Do 5fπ and 5gπ cross in NaHe¹²⁺?

An electron in ℝ³ has H = −½Δ − 11/r_A − 2/r_B in atomic units, with A and B fixed R apart. In ξ = (r_A+r_B)/R and η = (r_B−r_A)/R, the level 5fπ has axial angular momentum m = 1, one node in ξ and 2 nodes in η, and 5gπ has m = 1, no node in ξ and 3 nodes in η (the names are those of the united atom). Are their energies E(R) ever equal?

Bounds are rounded outwards (lower ones down, upper ones up). The column "apart by at least" and the percentage come from the printed bounds.

5fπ starts from charge 13's 5f as −169/50 − 0.1416R². 3pπ, 4dπ and 5fπ never cross, so at large R they end at −121/18 (n = 3 on A), −121/32 (n = 4 on A) and −121/50 (n = 5 on A), 5fπ with parabolic numbers n₁ = 1, n₂ = 2. There it is about −121/50 − 2/R − 15/(11R²).
5gπ starts from charge 13's 5g as −169/50 − 0.07297R². 2pπ, 3dπ, 4fπ and 5gπ never cross, so at large R they end at −121/8 (n = 2 on A), −121/18 (n = 3 on A), −121/32 (n = 4 on A) and −121/50 (n = 5 on A), 5gπ with parabolic numbers n₁ = 0, n₂ = 3. There it is about −121/50 − 2/R − 45/(11R²).
These series put 5fπ lower at small R and 5gπ lower at large R.

With E = −2p²/R², 2r_Ar_B(H−E) is the sum of X = −∂(ξ²−1)∂ + 1/(ξ²−1) + p²(ξ²−1) − 13Rξ on ξ > 1 and Y = −∂(1−η²)∂ + 1/(1−η²) + p²(1−η²) − 9Rη on |η| < 1. 5fπ pairs X's second eigenvalue α with Y's third β, and 5gπ the lowest with the fourth. As α + β grows with p and vanishes at the level, a level is above a trial energy exactly when its α + β > 0 there. On Laguerre and Legendre series, X and Y are diagonal plus a sum of squares. Dropping the squares beyond a cut gives exact floors under α and β, and zeroing the coefficients beyond it gives ceilings.
At R = 0.9 and p = 1.182, 5fπ has α ≤ −13.32 and β ≤ 13.28, so α + β ≤ −0.04; 5gπ has α ≥ −21.04 and β ≥ 21.08, so α + β ≥ 0.04. So 5fπ < −2(1.182/0.9)² < 5gπ.
At R = 1.5 and p = 1.98, 5fπ has α ≥ −15.1 and β ≥ 15.4, so α + β ≥ 0.3; 5gπ has α ≤ −23.3 and β ≤ 23.1, so α + β ≤ −0.2. So 5gπ < −2(1.98/1.5)² < 5fπ.
Hence they cross between 0.9 and 1.5. At 1.5, cuts at N Laguerre and L Legendre terms give:
N | L | 5gπ | 5fπ | apart by at least | time
3 | 5 | [−4.03, −3.41] | [−3.69, −3.34] | overlap | 6 ms
3 | 7 | [−3.570, −3.534] | [−3.470, −3.372] | 0.064 | 6 ms
4 | 7 | [−3.559, −3.542] | [−3.432, −3.429] | 0.11 | 6 ms
4 | 9 | [−3.544, −3.543] | [−3.430, −3.429] | 0.113 | 6 ms

Bisecting [0.9, 1.5], with cuts that enclose each level to 1/30 of their difference before rounding:
R | 5fπ | 5gπ | lower | N, L (each the larger of the two levels')
1.2 | [−3.465, −3.463] | [−3.489, −3.487] | 5gπ | 5, 8
1 | [−3.467, −3.466] | [−3.456, −3.455] | 5fπ | 5, 8
1.1 | [−3.4674, −3.4672] | [−3.4712, −3.4710] | 5gπ | 5, 8
1.05 | [−3.4673, −3.4672] | [−3.4631, −3.4629] | 5fπ | 5, 8
1.08 | [−3.46742, −3.46741] | [−3.46777, −3.46776] | 5gπ | 6, 9
1.06 | [−3.4674, −3.4673] | [−3.4647, −3.4645] | 5fπ | 5, 8
1.07 | [−3.4675, −3.4673] | [−3.4662, −3.4661] | 5fπ | 5, 9
1.075 | [−3.46742, −3.46740] | [−3.46696, −3.46695] | 5fπ | 5, 9
1.078 | [−3.467413, −3.467412] | [−3.467440, −3.467438] | 5gπ | 6, 10
A crossing lies in [1.075, 1.078], a range of 0.28%. The product RE falls as R grows, by the virial theorem, so the energy there is between 1.078×(−3.4675)/1.075 ≥ −3.478 and 1.075×(−3.4674)/1.078 ≤ −3.457, using long cuts for 5fπ's floor at 1.078 and its ceiling at 1.075.

There, uncertified, 5fπ has kinetic energy 3.47, ⟨ξ⟩ = 2.66 and ⟨η⟩ = −0.12 in its eigenfunctions of X and Y, and 5gπ has 3.64, 3.14 and −0.11, so the slopes differ by 0.17/1.08 ≈ 0.16. Both have m = 1, yet the non-crossing rule fails, because α is a further conserved quantity: about −13.8 for 5fπ and −21.6 for 5gπ.

Since RE falls, on a stretch [x, y] the difference 5fπ − 5gπ is at least (y × 5fπ's floor at y − x × 5gπ's ceiling at x)/y:
on [2.26, 2.5], (2.26×3.63 − 2.5×3.21)/2.5 ≥ 0.0715;
on [2.08, 2.26], (2.08×3.62 − 2.26×3.27)/2.26 ≥ 0.0616;
on [1.94, 2.08], (1.94×3.61 − 2.08×3.31)/2.08 ≥ 0.0570;
on [1.83, 1.94], (1.83×3.59 − 1.94×3.34)/1.94 ≥ 0.0464;
on [1.741, 1.83], (1.741×3.58 − 1.83×3.37)/1.83 ≥ 0.0358;
on [1.668, 1.741], (1.668×3.57 − 1.741×3.39)/1.741 ≥ 0.0303;
on [1.608, 1.668], (1.608×3.56 − 1.668×3.4)/1.668 ≥ 0.0319;
on [1.5, 1.514], (1.5×3.54 − 1.514×3.43)/1.514 ≥ 0.0772.
With 2 more such stretches, not shown, that excludes a crossing from 1.5 to 2.5.